Band minimum with anisotropic spin–orbit coupling, in a rectangular lattice with plane group p2gg

A spin-½ particle in the infinite plane has H = p² + 0.6 p₁σy − 0.3 p₂σx + V, where p₁ and p₂ are the components of −i∇ along ∇x and across it (on the side of ∇y), and

V = C₁ − 0.4 C₂ − 0.6 C₃
C₁ = cos x cos y
C₂ = cos 2y
C₃ = sin 2x sin y

The coordinates are the phases bᵢ·r of the cell's reciprocal basis, so ∇² = ∂x² + 0.5∂y², with energies in units of ħ²b₁²/2m. Reciprocal vectors G = (h, j) have integer entries, and |G|² = h² + 0.5j². Bound its least energy E₁ over all Bloch vectors.

Bounds are rounded outwards (lower ones down, upper ones up), and squared distances are rounded up. Percentages come from the printed numbers.

Term by term V ≥ −(1×1 + 0.4×1 + 0.6×1) = −2, and subdividing the cell proves V ≥ v = −1.41. First bound E₀, the least energy of p² + V, whose eigenfunction is positive and so fully symmetric.

function | t = p² | mean square
f₁ = 1 | 0 | 1
f₂ = cos x cos y | 1.5 | 1/4
f₃ = cos 2y | 2 | 1/2
f₄ = sin x sin 2y | 3 | 1/4
f₅ = cos 2x | 4 | 1/2
f₆ = sin 2x sin y | 4.5 | 1/4
f₇ = cos x cos 3y | 5.5 | 1/4
f₈ = cos 2x cos 2y | 6 | 1/4
f₉ = sin 3x sin 2y | 11 | 1/4

C₁f₁ = f₂
C₂f₁ = f₃
C₃f₁ = f₆
Vf₁ = f₂ − 0.4 f₃ − 0.6 f₆
C₁f₂ = (1/4) f₁ + (1/4) f₃ + (1/4) f₅ + (1/4) f₈
C₂f₂ = (1/2) f₂ + (1/2) f₇
C₃f₂ = (1/4) f₄ + (1/4) f₉
Vf₂ = 0.25 f₁ − 0.2 f₂ + 0.25 f₃ − 0.15 f₄ + 0.25 f₅ − 0.2 f₇ + 0.25 f₈ − 0.15 f₉

Orthogonal to f₁ and f₂, p² + V ≥ t + v ≥ 2 − 1.41 = 0.59. So E = −0.363 is a lower bound if the Schur complement of p² + V − E on f₁ and f₂ is nonnegative. Each other function lowers that by at most the product of its couplings over t + v − E, which leaves [[a, b], [b, c]], with
a = 0.363 − 0.08/0.953 − 0.09/3.453 ≥ 0.2529
c = 0.41575 − 0.03125/0.953 − 0.005625/1.953 − 0.03125/2.953 − 0.01/4.453 − 0.015625/4.953 − 0.005625/9.953 ≥ 0.3635
|b| = |0.25 + 0.05/0.953| ≤ 0.3025
As a > 0 and ac ≥ b², E₀ ≥ −0.363. From above, f₁ + u f₂ has energy (0.5 u + 0.325 u²)/(1 + 0.25 u²), and u = −0.68 gives E₀ ≤ −0.170. More functions give −0.25792 ≤ E₀ ≤ −0.25791.

Without V the least energy is min [p² − 0.6 |p|] = −0.09, so E₁ ≥ −1.5000. Multiplying the minimizing spinor plane wave by that eigenfunction gives E₁ ≤ E₀ − 0.09 ≤ −0.3479. Completing squares, H = (p₁ + 0.3σy)² + (p₂ − 0.15σx)² − 0.1125 + V. A gauge field, even a matrix one, can't bring the kinetic energy below that of the spinor's modulus, so this diamagnetic inequality gives E₁ ≥ E₀ − 0.1125 ≥ −0.3705. Or give a share s of p² to the spin terms and the rest to V, and add the two parts' least energies. These rows include the best of s = 0.1, 0.2, …, 0.9:

s | spin part ≥ | lattice part ≥ | E₁ ≥
0.2 | −0.4500 | −0.3212 | −0.7712
0.4 | −0.2250 | −0.4151 | −0.6401
0.6 | −0.1500 | −0.5587 | −0.7087

V's symmetries, with the spin turned to match, and time reversal leave 1/4 of the zone, a quadrilateral with corners Γ = (0, 0), Y = (0, 1/2), X = (1/2, 0) and S = (1/2, 1/2). Keep 214 spinor waves, and use H ≥ p² − 0.6 |p| − 1.41 on the rest, with |p| ≥ |G| − max |k|, in a Schur complement at energy 0.4, to get a lower matrix. Cut the domain into cells, and let μ be the lower matrix's least eigenvalue at k, which is at most the lowest band there. For any point c, μ − |k − c|² is concave in k, so its least value at the corners bounds the whole cell. With rounded entries, eight triangles give E₁ ≥ −0.3597:

corners | μ there | c | squared distance to c | least difference
Γ, Y, (1/4, 1/4) | −0.3010, −0.2966, −0.3381 | (0.14, 0.24) | 0.0484, 0.0534, 0.0122 | −0.3503
Γ, (1/4, 0), (1/4, 1/4) | −0.3010, −0.3531, −0.3381 | (0.23, 0.06) | 0.0547, 0.0022, 0.0185 | −0.3566
(1/4, 0), (3/8, 0), (3/8, 1/8) | −0.3531, −0.3520, −0.3475 | (0.31, 0.03) | 0.0041, 0.0047, 0.0088 | −0.3572
(1/4, 0), (3/8, 1/8), (1/4, 1/4) | −0.3531, −0.3475, −0.3381 | (0.29, 0.06) | 0.0034, 0.0094, 0.0197 | −0.3578
(1/4, 1/4), Y, S | −0.3381, −0.2966, −0.2681 | (0.22, 0.4) | 0.0122, 0.0534, 0.0834 | −0.3515
(1/4, 1/4), X, (1/2, 1/4) | −0.3381, −0.3324, −0.3152 | (0.37, 0.13) | 0.0216, 0.0254, 0.0241 | −0.3597
(1/4, 1/4), (1/2, 1/4), S | −0.3381, −0.3152, −0.2681 | (0.33, 0.25) | 0.0064, 0.0289, 0.0602 | −0.3445
(3/8, 0), X, (3/8, 1/8) | −0.3520, −0.3324, −0.3475 | (0.38, 0.03) | 0.0005, 0.0149, 0.0046 | −0.3525

Ritz's value at about (0.305, 0), found by the bisection below, gives E₁ ≤ −0.354918. The slack is the distance to the best upper bound, as a share of E₀ − E₁ ≈ 0.0970. Now bisect the worst cell repeatedly, each half keeping its parent's bound if that is better. Here the corner values and distances aren't rounded.

method | E₁ ≥ | slack | time
diamagnetic | −0.3705 | 16% | –
sharing, s = 0.4 | −0.6401 | 294% | –
two triangles | −0.3876 | 34% | 0.1 s
eight triangles | −0.3588 | 4.0% | 0.7 s
30 triangles | −0.354924 | 0.0062% | 2.8 s

So −0.354924 ≤ E₁ ≤ −0.354918. At Γ the band is at least −0.3010, so the minimum isn't there. The spin terms gain between 1.07 and 1.08 times what they do without V. At other couplings:

spin–orbit terms times | E₀ − E₁ | without V | a near-best k
0.5 | [0.0241, 0.0242] | 0.0225 | (0.15, 0)
1 | [0.0969, 0.0971] | 0.0900 | (0.30, 0)
1.5 | [0.2185, 0.2186] | 0.2025 | (0.46, 0)